A renormalized lower bound for a spin-½ chain with XX and XZ terms

Each site n ∈ ℤ has a spin ½, with Pauli matrices Xₙ, Yₙ, Zₙ, and

H = Σₙ [−XₙXₙ₊₁ + 2 XₙZₙ₊₁].

Bound the ground-state energy per site, e, by consistent marginals that a matrix-product tensor compresses.

Bounds are rounded outwards (lower ones down, upper ones up). Gaps come from the printed numbers.

Take the matrix-product state with A(↑) = [[12, 2], [−2, −1]] and A(↓) = [[−7, 4], [−4, 1]]. On the entries 11, 12, 22 of a symmetric M, its transfer map M → ΣAMAᵀ is [[193, −8, 20], [4, −39, 2], [20, −4, 2]], with leading eigenvalue 194.92. Contracting with the left and right fixed points [[0.906, −0.016], [−0.016, 0.094]] and [[0.906, 0.016], [0.016, 0.094]] (shown rounded) gives ⟨XₙXₙ₊₁⟩ = 0.65628 and ⟨XₙZₙ₊₁⟩ = −0.50979, so e ≤ −1.6758. Bond dimension χ = 16 gives e ≤ −1.677609. The best product state found has −1.618034, which puts the correlation energy at about 0.059575. Gaps to −1.677609, in brackets below, are fractions of that.

Minimizing the energy over density matrices of a window whose left and right marginals agree gives e ≥ −2.237 on 2 sites (939%), −1.733 on 3 (93%), −1.733 on 4 (93%), −1.689 on 5 (19%), −1.689 on 6 (19%) and −1.6802 on 7 (4.3%), the last in 3 s.

Beyond six sites, keep only ω = (1⊗W⊗1)ρ(1⊗W⊗1)ᵀ, of side 4χ², where W sends the inner spins to the product of their matrices: ↑↑ → [[140, 22], [−22, −3]], ↑↓ → [[−92, 50], [18, −9]], ↓↑ → [[−92, −18], [−50, −9]], ↓↓ → [[33, −24], [24, −15]], and so on. If R and L multiply in one more spin's matrix on the right and on the left, the next length's ω′ ⪰ 0 has tr_right ω′ = (1⊗R)ω(1⊗R)ᵀ and tr_left ω′ = (L⊗1)ω(L⊗1)ᵀ. The true state meets all these conditions whatever the tensor, so each entry below is a lower bound on e. A column ends when it stalls, closes the gap or grows costly.

sites | side of ρ | the tensor above | a χ = 3 tensor with energy −1.677594 | a χ = 4 tensor with energy −1.677604
8 | 256 | −1.6812 (6.0%), 0.4 s | −1.6802 (4.3%), 0.7 s | −1.6802 (4.3%), 4 s
12 | 4096 | −1.6812 (6.0%), 0.6 s | −1.67788 (0.45%), 2 s | −1.67782 (0.35%), 18 s
16 | 65536 | not run | −1.67784 (0.39%), 4 s | −1.677709 (0.17%), 32 s
24 | 2²⁴ | not run | −1.67784 (0.39%), 7 s | −1.677709 (0.17%), 65 s

Compression leaves a gap of 0.000100 at best in this table, 26 times smaller than the 0.002591 of seven full sites. A random χ = 2 tensor gives −1.6818 (7.0%) on 12 sites. Altogether −1.677709 ≤ e ≤ −1.677609. The lower bound comes from the table's entry for 24 sites and χ = 4, and the upper from the state with χ = 16, by separate certificates that are not printed.

uncertified mean | optimum on 24 sites, χ = 4 | a trial state of large χ
XₙXₙ₊₁ | 0.6421 | 0.6426
XₙZₙ₊₁ | −0.5178 | −0.5175